Adsorbed layer on the rectangular lattice, with V₁, V₂, V₄ and W

The infinite rectangular lattice consists of the integer points (x, y), with metric R² = x² + 2y². Each site has an occupation n = 0 or 1, and H = Σ V nᵢnⱼ + Σ W nᵢnⱼnₖ, counting each pair once, with couplings labelled by symmetry class. The particles model adatoms on the hollow sites of an fcc(110) face, ignoring any lower symmetry of the substrate. W acts on every image of the straight row (0,0), (0,1), (0,2) (1 per site).

class | R² | example | pairs per site
1 | 1 | (0,0) to (1,0) | 1
2 | 2 | (0,0) to (0,1) | 1
4 | 4 | (0,0) to (2,0) | 1

Bound the least energy per site E₀ at each coverage θ from 0 to 1, for (V₁, V₂, V₄, W) = (5, 2, 4, 2), (20, 3, 3, 2), (20, 7, 12, −1), (5, 1, 1, −1), (5, 2, 1, −1), (10, −2, 4, 1), (5, −3, 1, −1), (12, −7, 11, −4), (8, −5, 5, 3) and (3, 2, 2, −2).

With spatial averages θ = ⟨n⟩, P = ⟨nᵢnⱼ⟩ and T = ⟨nᵢnⱼnₖ⟩, the energy per site is E = V₁P₁ + V₂P₂ + V₄P₄ + WT. An inequality that holds in every state of a small cluster can be averaged over all the cluster's symmetry images. That makes it a linear constraint on these moments in any configuration, periodic or not. Below, a, b, c, … are the values on a cluster's sites, in order, and brackets give the classes of their pairs. Coexisting domains of two structures attain the chord between their points (θ, E). Kanamori's method proves a chord to be E₀ by writing E minus the chord as a sum of nonnegative terms.

For (5, 2, 4, 2), E = 5P₁ + 2P₂ + 4P₄ + 2T. A search of periodic cells suggests these structures, with moments (θ, P₁, P₂, P₄, T):
I: the empty lattice; (0, 0, 0, 0, 0); E = 0
II: particles only where x − y ≡ 0 mod 3 (3-site cell); (1/3, 0, 0, 0, 0); E = 0
III: particles only where x + 2y ≡ 0, 1 mod 4 (4-site cell); (1/2, 1/4, 0, 0, 0); E = 5/4
IV: vacancies only where x − y ≡ 0 mod 3 (3-site cell); (2/3, 1/3, 1/3, 1/3, 0); E = 11/3
V: the full lattice; (1, 1, 1, 1, 1); E = 13

Chord I–II is exact, as E = 5P₁ + 2P₂ + 4P₄ + 2T ≥ 0.
On the straight row a (0,0), b (1,0), c (2,0) [ab, bc in class 1; ac in 4], the integer N = a+b+c has ⟨N⟩ = 3θ and ⟨N²⟩ = 3θ + 4P₁ + 2P₄, so (N−1)(N−2) ≥ 0 gives L₁ = 1 − 3θ + 2P₁ + P₄ ≥ 0.
Chord II–III is exact, as E − ((15/2)θ − 5/2) = (5/2)L₁ + 2P₂ + (3/2)P₄ + 2T ≥ 0.
On (0,0), (2,0) [in class 4], L₂ = ⟨(1−a)(1−b)⟩ = 1 − 2θ + P₄ ≥ 0.
On (0,0), (0,1) [in class 2], L₃ = ⟨(1−a)(1−b)⟩ = 1 − 2θ + P₂ ≥ 0.
Chord III–IV is exact, as E − ((29/2)θ − 6) = (5/2)L₁ + (3/2)L₂ + 2L₃ + 2T ≥ 0.
On (0,0), (1,0) [in class 1], L₄ = ⟨(1−a)(1−b)⟩ = 1 − 2θ + P₁ ≥ 0.
On the straight row a (0,0), b (0,1), c (0,2) [ab, bc in class 2; abc in T], L₅ = ⟨b(1−a)(1−c)⟩ = θ − 2P₂ + T ≥ 0.
Chord IV–V is exact, as E − (28θ − 15) = 4L₂ + 6L₃ + 5L₄ + 2L₅ ≥ 0.

So at chemical potential μ the ground state has θ = 1/3 for 0 < μ < 15/2, θ = 1/2 for 15/2 < μ < 29/2 and θ = 2/3 for 29/2 < μ < 28. A linear program at fixed θ also bounds E₀, starting from the range that the one-site moment leaves each term alone (Fréchet's inequalities). The table gives its bound at the θ of II, III and IV as larger clusters are admitted, and the worst gap there, relative to the 49/27 by which IV beats a random arrangement with the same θ, which has E = 148/27.

θ | 1/3 | 1/2 | 2/3 | gap
each term alone (Fréchet) | 0 | 0 | 11/3 | 69%
plus L on ≤ 3 sites | 0 | 5/4 | 11/3 | 0

For (20, 3, 3, 2), E = 20P₁ + 3P₂ + 3P₄ + 2T. The candidates are:
I: θ = 0, E = 0
II: θ = 1/3, E = 0
VI: particles only where x + y ≡ 0 mod 2 (2-site cell); (1/2, 0, 0, 1/2, 0); E = 3/2
IV: θ = 2/3, E = 26/3
V: θ = 1, E = 28

Chord I–II is exact, as E = 20P₁ + 3P₂ + 3P₄ + 2T ≥ 0.
Chord II–VI is exact, as E − (9θ − 3) = 3L₁ + 14P₁ + 3P₂ + 2T ≥ 0.
Chord VI–IV is exact, as E − (43θ − 20) = 3L₁ + 3L₃ + 14L₄ + 2T ≥ 0.
Chord IV–V is exact, as E − (58θ − 30) = 3L₂ + 7L₃ + 20L₄ + 2L₅ ≥ 0.
So θ = 1/3 for 0 < μ < 9, θ = 1/2 for 9 < μ < 43 and θ = 2/3 for 43 < μ < 58. At θ = 1/2 the linear program's bound, with Fréchet's inequalities always kept, drops from 3/2 to 0 without L₁. No other single L matters there.

For (20, 7, 12, −1), E = 20P₁ + 7P₂ + 12P₄ − T. The candidates are:
I: θ = 0, E = 0
II: θ = 1/3, E = 0
III: θ = 1/2, E = 5
VII: vacancies only where 2x + 3y ≡ 0, 1 mod 6 (6-site cell); (2/3, 1/3, 1/3, 1/3, 1/3); E = 38/3
V: θ = 1, E = 38

On the sites of L₅, ⟨ab(1−c) + bc(1−a)⟩ = 2P₂ − 2T, so L₆ = P₂ − T ≥ 0.
Chord I–II is exact, as E = L₆ + 20P₁ + 6P₂ + 12P₄ ≥ 0.
Chord II–III is exact, as E − (30θ − 10) = 10L₁ + L₆ + 6P₂ + 2P₄ ≥ 0.
Chord III–VII is exact, as E − (46θ − 18) = 10L₁ + 2L₂ + 6L₃ + L₆ ≥ 0.
Chord VII–V is exact, as E − (76θ − 38) = 12L₂ + 6L₃ + 20L₄ + L₆ ≥ 0.
So θ = 1/3 for 0 < μ < 30, θ = 1/2 for 30 < μ < 46 and θ = 2/3 for 46 < μ < 76. At θ = 1/2 the linear program's bound drops from 5 to 0 without L₁ and 9/2 without L₆. No other single L matters there.

For (5, 1, 1, −1), E = 5P₁ + P₂ + P₄ − T. The candidates are:
I: θ = 0, E = 0
II: θ = 1/3, E = 0
VI: θ = 1/2, E = 1/2
VIII: vacancies only where x ≡ 0 mod 3 (3-site cell); (2/3, 1/3, 2/3, 1/3, 2/3); E = 2
V: θ = 1, E = 6

Chord I–II is exact, as E = L₆ + 5P₁ + P₄ ≥ 0.
Chord II–VI is exact, as E − (3θ − 1) = L₁ + L₆ + 3P₁ ≥ 0.
Chord VI–VIII is exact, as E − (9θ − 4) = L₁ + 3L₄ + L₆ ≥ 0.
Chord VIII–V is exact, as E − (12θ − 6) = L₂ + 5L₄ + L₆ ≥ 0.
So θ = 1/3 for 0 < μ < 3, θ = 1/2 for 3 < μ < 9 and θ = 2/3 for 9 < μ < 12. At θ = 1/2 the linear program's bound drops from 1/2 to 0 without L₁ and 0 without L₆. No other single L matters there.

For (5, 2, 1, −1), E = 5P₁ + 2P₂ + P₄ − T. The candidates are:
I: θ = 0, E = 0
II: θ = 1/3, E = 0
VI: θ = 1/2, E = 1/2
VII: θ = 2/3, E = 7/3
V: θ = 1, E = 7

Chord I–II is exact, as E = L₆ + 5P₁ + P₂ + P₄ ≥ 0.
Chord II–VI is exact, as E − (3θ − 1) = L₁ + L₆ + 3P₁ + P₂ ≥ 0.
Chord VI–VII is exact, as E − (11θ − 5) = L₁ + L₃ + 3L₄ + L₆ ≥ 0.
Chord VII–V is exact, as E − (14θ − 7) = L₂ + L₃ + 5L₄ + L₆ ≥ 0.
So θ = 1/3 for 0 < μ < 3, θ = 1/2 for 3 < μ < 11 and θ = 2/3 for 11 < μ < 14. At θ = 1/2 the linear program's bound drops from 1/2 to 0 without L₁ and 0 without L₆. No other single L matters there.

For (10, −2, 4, 1), E = 10P₁ − 2P₂ + 4P₄ + T. The candidates are:
I: θ = 0, E = 0
IX: particles only where x ≡ 0 mod 3 (3-site cell); (1/3, 0, 1/3, 0, 1/3); E = −1/3
X: particles only where x ≡ 0 mod 2 (2-site cell); (1/2, 0, 1/2, 1/2, 1/2); E = 3/2
IV: θ = 2/3, E = 4
V: θ = 1, E = 13

Chord I–IX is exact, as E + θ = L₅ + 10P₁ + 4P₄ ≥ 0.
Chord IX–X is exact, as E − (11θ − 4) = 4L₁ + L₅ + 2P₁ ≥ 0.
Chord X–IV is exact, as E − (15θ − 6) = 4L₁ + 2L₄ + L₅ ≥ 0.
Chord IV–V is exact, as E − (27θ − 14) = 4L₂ + 10L₄ + L₅ ≥ 0.
So θ = 1/3 for −1 < μ < 11, θ = 1/2 for 11 < μ < 15 and θ = 2/3 for 15 < μ < 27. At θ = 1/3 the linear program's bound drops from −1/3 to −2/3 without L₅. No other single L matters there.

For (5, −3, 1, −1), E = 5P₁ − 3P₂ + P₄ − T. The candidates are:
I: θ = 0, E = 0
IX: θ = 1/3, E = −4/3
X: θ = 1/2, E = −3/2
VIII: θ = 2/3, E = −2/3
V: θ = 1, E = 2

Chord I–IX is exact, as E + 4θ = 4L₅ + 5L₆ + 5P₁ + P₄ ≥ 0.
Chord IX–X is exact, as E − (−θ − 1) = L₁ + 4L₅ + 5L₆ + 3P₁ ≥ 0.
Chord X–VIII is exact, as E − (5θ − 4) = L₁ + 3L₄ + 4L₅ + 5L₆ ≥ 0.
Chord VIII–V is exact, as E − (8θ − 6) = L₂ + 5L₄ + 4L₅ + 5L₆ ≥ 0.
So θ = 1/3 for −4 < μ < −1, θ = 1/2 for −1 < μ < 5 and θ = 2/3 for 5 < μ < 8. At θ = 1/2 the linear program's bound drops from −3/2 to −2 without L₁. No other single L matters there.

For (12, −7, 11, −4), E = 12P₁ − 7P₂ + 11P₄ − 4T. The candidates are:
I: θ = 0, E = 0
IX: θ = 1/3, E = −11/3
XI: particles only where x ≡ 0, 1 mod 4 (4-site cell); (1/2, 1/4, 1/2, 0, 1/2); E = −5/2
VIII: θ = 2/3, E = 1/3
V: θ = 1, E = 12

Chord I–IX is exact, as E + 11θ = 11L₅ + 15L₆ + 12P₁ + 11P₄ ≥ 0.
Chord IX–XI is exact, as E − (7θ − 6) = 6L₁ + 11L₅ + 15L₆ + 5P₄ ≥ 0.
Chord XI–VIII is exact, as E − (17θ − 11) = 6L₁ + 5L₂ + 11L₅ + 15L₆ ≥ 0.
Chord VIII–V is exact, as E − (35θ − 23) = 11L₂ + 12L₄ + 11L₅ + 15L₆ ≥ 0.
So θ = 1/3 for −11 < μ < 7, θ = 1/2 for 7 < μ < 17 and θ = 2/3 for 17 < μ < 35. At θ = 1/2 the linear program's bound drops from −5/2 to −11/2 without L₁. No other single L matters there.

For (8, −5, 5, 3), E = 8P₁ − 5P₂ + 5P₄ + 3T. The candidates are:
I: θ = 0, E = 0
XII: particles only where 2x − y ≡ 0, 1 mod 6 (6-site cell); (1/3, 0, 1/6, 0, 0); E = −5/6
XIII: particles only where x − y ≡ 0, 1 mod 4 (4-site cell); (1/2, 1/4, 1/4, 0, 0); E = 3/4
IV: θ = 2/3, E = 8/3
V: θ = 1, E = 11

Chord I–XII is exact, as E + (5/2)θ = (5/2)L₅ + 8P₁ + 5P₄ + (1/2)T ≥ 0.
Chord XII–XIII is exact, as E − ((19/2)θ − 4) = 4L₁ + (5/2)L₅ + P₄ + (1/2)T ≥ 0.
Chord XIII–IV is exact, as E − ((23/2)θ − 5) = 4L₁ + L₂ + (5/2)L₅ + (1/2)T ≥ 0.
Chord IV–V is exact, as E − (25θ − 14) = 5L₂ + L₃ + 8L₄ + 3L₅ ≥ 0.
So θ = 1/3 for −5/2 < μ < 19/2, θ = 1/2 for 19/2 < μ < 23/2 and θ = 2/3 for 23/2 < μ < 25. At θ = 1/3 the linear program's bound drops from −5/6 to −5/3 without L₅. No other single L matters there.

For (3, 2, 2, −2), E = 3P₁ + 2P₂ + 2P₄ − 2T. The candidates are:
I: θ = 0, E = 0
II: θ = 1/3, E = 0
III: θ = 1/2, E = 3/4
VIII: θ = 2/3, E = 5/3
V: θ = 1, E = 5

Chord I–II is exact, as E = 2L₆ + 3P₁ + 2P₄ ≥ 0.
Chord II–III is exact, as E − ((9/2)θ − 3/2) = (3/2)L₁ + 2L₆ + (1/2)P₄ ≥ 0.
Chord III–VIII is exact, as E − ((11/2)θ − 2) = (3/2)L₁ + (1/2)L₂ + 2L₆ ≥ 0.
Chord VIII–V is exact, as E − (10θ − 5) = 2L₂ + 3L₄ + 2L₆ ≥ 0.
So θ = 1/3 for 0 < μ < 9/2, θ = 1/2 for 9/2 < μ < 11/2 and θ = 2/3 for 11/2 < μ < 10. At θ = 2/3 the linear program's bound drops from 5/3 to 1 without L₆. No other single L matters there.

The searches whose results were kept took 0.03 s, with candidate clusters and inequalities already listed.